Temple and Lehmann bounds for the soft-core Coulomb potential in the g wave

In the continuum in three dimensions, H = −½∇² + V(r) in atomic units, with V(r) = −1/√(r² + 4). Bound the lowest level E with ℓ = 4, using N-term polynomials in r times r⁵ e^(−0.2r) or in r² times r⁵ e^(−0.0035r²) as reduced radial functions. Errors are relative to the binding energy.

Bounds are rounded outwards (lower ones down, upper ones up), and Temple's parameter ρ is rounded down. Errors and the gap come from the printed numbers.

Temple's bound, E ≥ ⟨H⟩ − σ²/(ρ − ⟨H⟩) with σ² = ⟨H²⟩ − ⟨H⟩², follows from (H − E)(H − ρ) ≥ 0. It needs a ρ above ⟨H⟩ and no higher than the rest of this sector's spectrum. Interval arithmetic shows V ≥ −0.0000964 − 0.995/r. That Coulomb potential, a constant plus ½[−b/r] with b = 1.99, adds ½[−b²/(2n + 10)²] to that constant for n nodes. It therefore has its second level at −0.0000964 + ½[−(1.99/12)²] ≈ −0.013847, so take ρ = −0.0139. For reference, node counting gives −0.0198279517 < E < −0.0198279515. The tables give the N-term Ritz upper bound, that state's variance and Temple bound, and Lehmann's lower bound. Brackets give errors from the middle of the node count's interval.

For u = r⁵ e^(−0.2r), Hu/u = 1/r − 0.02 − 1/√(4 + r²). ⟨1/r⟩ = 1/25 = 0.04 and ⟨1/√(4 + r²)⟩ ≈ 0.0398242035, so ⟨H⟩ ≈ −0.0198242035. The square is 1/r² − 0.04/r + 0.0004 − 2/(r√(4 + r²)) + 0.04/√(4 + r²) + 1/(4 + r²), so ⟨H²⟩ ≈ 0.00177777778 − 0.00160000000 + 0.00040000000 − 0.00353555058 + 0.00159296814 + 0.00175787390 ≈ 0.00039306924 and σ² ≈ 7.020×10⁻⁸. Temple subtracts (7.020×10⁻⁸)/0.005924 ≈ 0.00001185.
With u normalized and ru added, the matrices of 1, H and H² are S ≈ [[1, 27.5], [27.5, 825]], H ≈ [[−0.0198242, −0.546474], [−0.546474, −15.9205]] and G ≈ [[0.000393069, 0.0108454], [0.0108454, 0.310937]]. From the unrounded entries, Ritz's equation is λ² + 0.0322822195λ + 0.000246945329 ≈ 0. Lehmann's bound, the best Temple bound in the span, is the root below ρ of det(G − ρH − λ(H − ρS)), here λ² + 0.0219404174λ + 0.0000418547700 ≈ 0.
N | Ritz | its σ² | its Temple bound | Lehmann
1 | −0.0198242 (0.019%) | 7.02×10⁻⁸ | −0.0198361 (0.041%) | −0.0198361 (0.041%)
2 | −0.01982758 (0.0019%) | 1.99×10⁻⁸ | −0.0198310 (0.015%) | −0.0198298 (0.0093%)
3 | −0.01982783 (0.00061%) | 9.76×10⁻⁹ | −0.0198295 (0.0078%) | −0.01982893 (0.0049%)
4 | −0.019827911 (0.00020%) | 5.03×10⁻⁹ | −0.01982876 (0.0041%) | −0.01982850 (0.0028%)
6 | −0.0198279445 (0.000036%) | 1.52×10⁻⁹ | −0.01982821 (0.0013%) | −0.01982813 (0.00090%)
8 | −0.0198279499 (8.6×10⁻⁶%) | 5.15×10⁻¹⁰ | −0.019828037 (0.00043%) | −0.019828010 (0.00029%)
At N = 8 (1.5 s), the Ritz state's innermost 1% of probability carries 95% of σ², and its outermost 1% carries 1%. The node count's ρ = −0.01379 would take Lehmann's bound to −0.019828001 (0.00025%).

For u = r⁵ e^(−0.0035r²), Hu/u = 0.0385 − 0.0000245r² − 1/√(4 + r²). ⟨r²⟩ = 5500/7 ≈ 785.7143 and ⟨1/√(4 + r²)⟩ ≈ 0.03822886, so ⟨H⟩ ≈ −0.01897886. The square is 0.00148225 − 0.0000018865r² + 0.00000000060025r⁴ − 0.077/√(4 + r²) + 0.000049r²/√(4 + r²) + 1/(4 + r²), so ⟨H²⟩ ≈ 0.0014822500 − 0.0014822500 + 0.0004379375 − 0.0029436223 + 0.0013389371 + 0.0015432480 ≈ 0.000376500 and σ² ≈ 0.000016303. Temple subtracts 0.000016303/0.0050789 ≈ 0.003210.
Adding r²u gives S ≈ [[1, 785.714], [785.714, 729592]], H ≈ [[−0.0189789, −14.9502], [−14.9502, −12923.6]] and G ≈ [[0.0003765, 0.294908], [0.294908, 247.571]]. From the unrounded entries, Ritz's equation is λ² + 0.0291963λ + 0.000193902 ≈ 0. Lehmann's is λ² + 0.0205858λ − 0.0000330623 ≈ 0.
N | Ritz | its σ² | its Temple bound | Lehmann
1 | −0.01897 (4.3%) | 0.0000163 | −0.0222 (12%) | −0.0222 (12%)
2 | −0.01898 (4.3%) | 0.0000161 | −0.0222 (12%) | −0.0221 (11%)
3 | −0.01963 (1.0%) | 7.29×10⁻⁶ | −0.0210 (5.9%) | −0.02053 (3.5%)
4 | −0.01964 (0.95%) | 7.10×10⁻⁶ | −0.0209 (5.4%) | −0.02053 (3.5%)
6 | −0.019771 (0.29%) | 3.67×10⁻⁶ | −0.02040 (2.9%) | −0.02016 (1.7%)
8 | −0.019806 (0.11%) | 2.05×10⁻⁶ | −0.02016 (1.7%) | −0.02000 (0.87%)
At N = 8 (1.2 s), the Ritz state's innermost 1% of probability carries 61% of σ², and its outermost 1% carries 4%.

With ρ = −0.0139, the tables give at best −0.019828010 ≤ E ≤ −0.0198279499, a gap of 0.00030%.